Power iteration with two-sided bounds for the spin-1/2 XXZ model on a graph of six sites and seven bonds

The bonds ⟨ij⟩ are 1–2, 1–3, 2–3, 3–4, 3–5, 3–6, 5–6. H = Σ J [Δ SᵢᶻSⱼᶻ − SᵢˣSⱼˣ − SᵢʸSⱼʸ], in the sector whose total Sᶻ is N below its maximum. Enclose the lowest eigenvalue E₀ for
  (a) N = 2; J = 4; Δ = 1
  (b) N = 2; J = 4; Δ = 1/2
  (c) N = 2; J = 4 on 3–4 and 8 elsewhere; Δ = 0
  (d) N = 2; J = 4; Δ = 2

Bounds are rounded outwards (lower ones down, upper ones up). Percentages come from the rounded numbers as printed.

(a) No off-diagonal element is positive, so by Perron–Frobenius some ground state is nonnegative and has every symmetry. Up to the site permutations (1 5 2 6) and (1 2), the amplitudes (with their weights) are ψ₁ on ↓↓↑↑↑↑ (2), ψ₂ on ↓↑↓↑↑↑ (4), ψ₃ on ↓↑↑↓↑↑ (4), ψ₄ on ↓↑↑↑↓↑ (4), ψ₅ on ↑↑↓↓↑↑ (1). The weight w counts the configurations that share an amplitude. H is symmetric for the squared norm Σ wψ², and ⟨H⟩ = Σ wψ(Hψ)/Σ wψ². On the amplitudes, H acts as
  (Hψ)₁ = 3ψ₁ − 4ψ₂
  (Hψ)₂ = −2ψ₁ − 5ψ₂ − 2ψ₃ − 4ψ₄
  (Hψ)₃ = −2ψ₂ − ψ₃ − 2ψ₅
  (Hψ)₄ = −4ψ₂ − 5ψ₄
  (Hψ)₅ = −8ψ₃ − ψ₅

For any positive ψ, E₀ lies between the least and the greatest ratio Hψ/ψ (Collatz–Wielandt), taken entry by entry. A well-chosen constant minus H amplifies the ground state. Apply 2 − H repeatedly, removing common factors. Each row gives valid bounds, rounded outwards, with the first entry that sets each, and the best are kept:
ψ | Hψ | least ratio | greatest ratio
(1, 1, 1, 1, 1) | (−1, −13, −5, −9, −9) | −13.0000 (ψ₂) | −1.0000 (ψ₁)
(3, 15, 7, 11, 11) | (−51, −139, −59, −115, −67) | −17.0000 (ψ₁) | −6.0909 (ψ₅)
(57, 169, 73, 137, 89) | (−505, −1653, −589, −1361, −673) | −9.9344 (ψ₄) | −7.5617 (ψ₅)
The last ψ has ⟨H⟩ = (−57570 − 1117428 − 171988 − 745828 − 59897)/(6498 + 114244 + 21316 + 75076 + 7921) ≤ −9.5652.

Hence −9.9344 ≤ E₀ ≤ −9.5652, a gap of 5.6% of the trial energy's depth below the best unsymmetrized configuration (at −3). Numerically (uncertified) E₀ ≈ −9.6561, so the lower bound has 75% of the slack.

(b) Now
  (Hψ)₁ = (3/2)ψ₁ − 4ψ₂
  (Hψ)₂ = −2ψ₁ − (7/2)ψ₂ − 2ψ₃ − 4ψ₄
  (Hψ)₃ = −2ψ₂ − (3/2)ψ₃ − 2ψ₅
  (Hψ)₄ = −4ψ₂ − (9/2)ψ₄
  (Hψ)₅ = −8ψ₃ − (1/2)ψ₅

Apply 2 − H repeatedly:
ψ | Hψ | least ratio | greatest ratio
(1, 1, 1, 1, 1) | (−5/2, −23/2, −11/2, −17/2, −17/2) | −11.5000 (ψ₂) | −2.5000 (ψ₁)
(3, 9, 5, 7, 7) | (−63/2, −151/2, −79/2, −135/2, −87/2) | −10.5000 (ψ₁) | −6.2142 (ψ₅)
(75, 187, 99, 163, 115) | (−1271/2, −3309/2, −1505/2, −2963/2, −1699/2) | −9.0890 (ψ₄) | −7.3869 (ψ₅)
The last ψ has ⟨H⟩ = (−95325 − 1237566 − 297990 − 965938 − 195385/2)/(11250 + 139876 + 39204 + 106276 + 13225) ≤ −8.6967.

Hence −9.0890 ≤ E₀ ≤ −8.6967, a gap of 5.5% of the trial energy's depth below the best unsymmetrized configuration (at −3/2). Numerically E₀ ≈ −8.7727, so the lower bound has 81% of the slack.

(c) Now
  (Hψ)₁ = −8ψ₂
  (Hψ)₂ = −4ψ₁ − 4ψ₂ − 2ψ₃ − 8ψ₄
  (Hψ)₃ = −2ψ₂ − 4ψ₃ − 4ψ₅
  (Hψ)₄ = −8ψ₂ − 8ψ₄
  (Hψ)₅ = −16ψ₃

Apply 2 − H repeatedly:
ψ | Hψ | least ratio | greatest ratio
(1, 1, 1, 1, 1) | (−8, −18, −10, −16, −16) | −18.0000 (ψ₂) | −8.0000 (ψ₁)
(5, 10, 6, 9, 9) | (−80, −144, −80, −152, −96) | −16.8889 (ψ₄) | −10.6666 (ψ₅)
(45, 82, 46, 85, 57) | (−656, −1280, −576, −1336, −736) | −15.7177 (ψ₄) | −12.5217 (ψ₃)
(373, 722, 334, 753, 425) | (−5776, −11072, −4480, −11800, −5344) | −15.6707 (ψ₄) | −12.5741 (ψ₅)
The last ψ has ⟨H⟩ = −80082912/5258279 ≤ −15.2298.

Hence −15.6707 ≤ E₀ ≤ −15.2298, a gap of 2.9% of the trial energy's depth below the best unsymmetrized configuration (at 0). Numerically E₀ ≈ −15.3497, so the lower bound has 73% of the slack.

(d) Now
  (Hψ)₁ = 6ψ₁ − 4ψ₂
  (Hψ)₂ = −2ψ₁ − 8ψ₂ − 2ψ₃ − 4ψ₄
  (Hψ)₃ = −2ψ₂ − 2ψ₅
  (Hψ)₄ = −4ψ₂ − 6ψ₄
  (Hψ)₅ = −8ψ₃ − 2ψ₅

Apply 5 − H repeatedly:
ψ | Hψ | least ratio | greatest ratio
(1, 1, 1, 1, 1) | (2, −16, −4, −10, −10) | −16.0000 (ψ₂) | 2.0000 (ψ₁)
(1, 7, 3, 5, 5) | (−22, −84, −24, −58, −34) | −22.0000 (ψ₁) | −6.8000 (ψ₅)
(27, 119, 39, 83, 59) | (−314, −1416, −356, −974, −430) | −11.8992 (ψ₂) | −7.2881 (ψ₅)
The last ψ has ⟨H⟩ = (−16956 − 674016 − 55536 − 323368 − 25370)/(1458 + 56644 + 6084 + 27556 + 3481) ≤ −11.5019.

Hence −11.8992 ≤ E₀ ≤ −11.5019, a gap of 7.2% of the trial energy's depth below the best unsymmetrized configuration (at −6). Numerically E₀ ≈ −11.6725, so the lower bound has 57% of the slack.